Testing second-order perturbation theory for a quartic single well

(a) A particle on the line has H = −d²/dx² + V with V = x⁴/10 + x² + 4x/3 (ħ²/2m = 1). E₀ is its lowest energy. Let C be the energy through second order in P = x⁴/10 + 4x/3. First order is too high and the second-order term is negative, which suggests E₀ ≥ C. Prove or refute this.
(b) As in (a), with V = x⁴/2 + x² + 4x/3 and P = x⁴/2 + 4x/3.

Bounds are rounded outwards (lower ones down, upper ones up), and in the proof C is rounded towards E₀. Gaps and percentages come from the rounded numbers as printed.

(a) Without P the state is φ = e^(−x²/2), at energy 1. Averaging over the normalized φ², x is Gaussian with mean 0 and variance 1/2, so ⟨x⟩ = 0, ⟨x²⟩ = 1/2, ⟨x³⟩ = 0, ⟨x⁴⟩ = 3/4, ⟨x⁵⟩ = 0, ⟨x⁶⟩ = 15/8 and ⟨x⁸⟩ = 105/16. Then the first order is ⟨x⁴/10 + 4x/3⟩ = 3/40. The correction gφ solves −g″ + 2xg′ = −x⁴/10 − 4x/3 + 3/40, and matching powers gives g = −x⁴/80 − 3x²/80 − 2x/3. The second order is
  ⟨g(P − 3/40)⟩ = ⟨−x⁸/800 − 3x⁶/800 − x⁵/12 + 3x⁴/3200 − x³/20 − 25519x²/28800 + x/20⟩ = −21/2560 − 9/1280 + 9/12800 − 25519/57600 = −6589/14400
so C = 1 + 3/40 − 6589/14400 = 8891/14400 < 0.6175.

For real W(x), integrating ‖ψ′ + Wψ‖² by parts gives H = A†A + U, with A = d/dx + W and U = V + W′ − W². As A†A ≥ 0, E₀ ≥ inf U, and a number lies under U if the difference can be written with no negative term. With W = bx + a, U = x⁴/10 + (1 − b²)x² + (4/3 − 2ab)x + b − a², and inf U is largest near a = 0.619 and b = 1.08. For W = 17x/16 + 5/8,
  W′ = 17/16 and W² = 289x²/256 + 85x/64 + 25/64
  U = x⁴/10 − 33x²/256 + x/192 + 43/64
  U − 5/8 = x⁴/10 − 33x²/256 + x/192 + 3/64 = (1/10)(x² − 2/3)² + (17/3840)(x + 10/17)² + 11/12240 ≥ 0
so E₀ ≥ 5/8 = 0.625. That exceeds C, so the claim is true here.

Upper bound. The mean energy of any trial state is at least E₀. Take ψ = φ = e^(−7(x + 1/2)²/12), so that ψ′/φ = −7x/6 − 7/12. Averaging over the normalized φ², x is Gaussian with mean −1/2 and variance 3/7, so ⟨x⟩ = −1/2, ⟨x²⟩ = 19/28 and ⟨x⁴⟩ = 985/784. Then
  kinetic = ⟨49x²/36 + 49x/36 + 49/144⟩ = 133/144 − 49/72 + 49/144 = 7/12
  potential = ⟨x⁴/10 + x² + 4x/3⟩ = 197/1568 + 19/28 − 2/3 = 647/4704
and E₀ ≤ 7/12 + 647/4704 = 3391/4704 < 0.7209.

So 0.6250 ≤ E₀ ≤ 0.7209, a gap of 8.3% of the zero-point energy (1.15). Numerically (uncertified) E₀ ≈ 0.71759. On the same scale the lower bound misses it by 8.1%, and the upper by 0.29%. C ≈ 0.61743 lies below the numerical E₀ by 8.7% of that scale.

(b) Without P the state is φ = e^(−x²/2), at energy 1. Averaging over the normalized φ², x is Gaussian with mean 0 and variance 1/2, so ⟨x⟩ = 0, ⟨x²⟩ = 1/2, ⟨x³⟩ = 0, ⟨x⁴⟩ = 3/4, ⟨x⁵⟩ = 0, ⟨x⁶⟩ = 15/8 and ⟨x⁸⟩ = 105/16. Then the first order is ⟨x⁴/2 + 4x/3⟩ = 3/8. The correction gφ solves −g″ + 2xg′ = −x⁴/2 − 4x/3 + 3/8, and matching powers gives g = −x⁴/16 − 3x²/16 − 2x/3. The second order is
  ⟨g(P − 3/8)⟩ = ⟨−x⁸/32 − 3x⁶/32 − 5x⁵/12 + 3x⁴/128 − x³/4 − 943x²/1152 + x/4⟩ = −105/512 − 45/256 + 9/512 − 943/2304 = −445/576
so C = 1 + 3/8 − 445/576 = 347/576 < 0.603.

With W = bx + a, U = x⁴/2 + (1 − b²)x² + (4/3 − 2ab)x + b − a², and inf U is largest near a = 0.531 and b = 1.26. For W = 5x/4 + 1/2,
  W′ = 5/4 and W² = 25x²/16 + 5x/4 + 1/4
  U = x⁴/2 − 9x²/16 + x/12 + 1
  U − 3/4 = x⁴/2 − 9x²/16 + x/12 + 1/4 = (1/2)(x² − 2/3)² + (5/48)(x + 2/5)² + 1/90 ≥ 0
so E₀ ≥ 3/4 = 0.75. That exceeds C, so the claim is true here.

Upper bound. Take ψ = φ = e^(−3(x + 1/3)²/4), so that ψ′/φ = −3x/2 − 1/2. Averaging over the normalized φ², x is Gaussian with mean −1/3 and variance 1/3, so ⟨x⟩ = −1/3, ⟨x²⟩ = 4/9 and ⟨x⁴⟩ = 46/81. Then
  kinetic = ⟨9x²/4 + 3x/2 + 1/4⟩ = 1 − 1/2 + 1/4 = 3/4
  potential = ⟨x⁴/2 + x² + 4x/3⟩ = 23/81 + 4/9 − 4/9 = 23/81
and E₀ ≤ 3/4 + 23/81 = 335/324 < 1.034.

So 0.750 ≤ E₀ ≤ 1.034, a gap of 20% of the zero-point energy (1.41). Numerically (uncertified) E₀ ≈ 1.0212. On the same scale the lower bound misses it by 19%, and the upper by 0.91%. C ≈ 0.6024 lies below the numerical E₀ by 30% of that scale.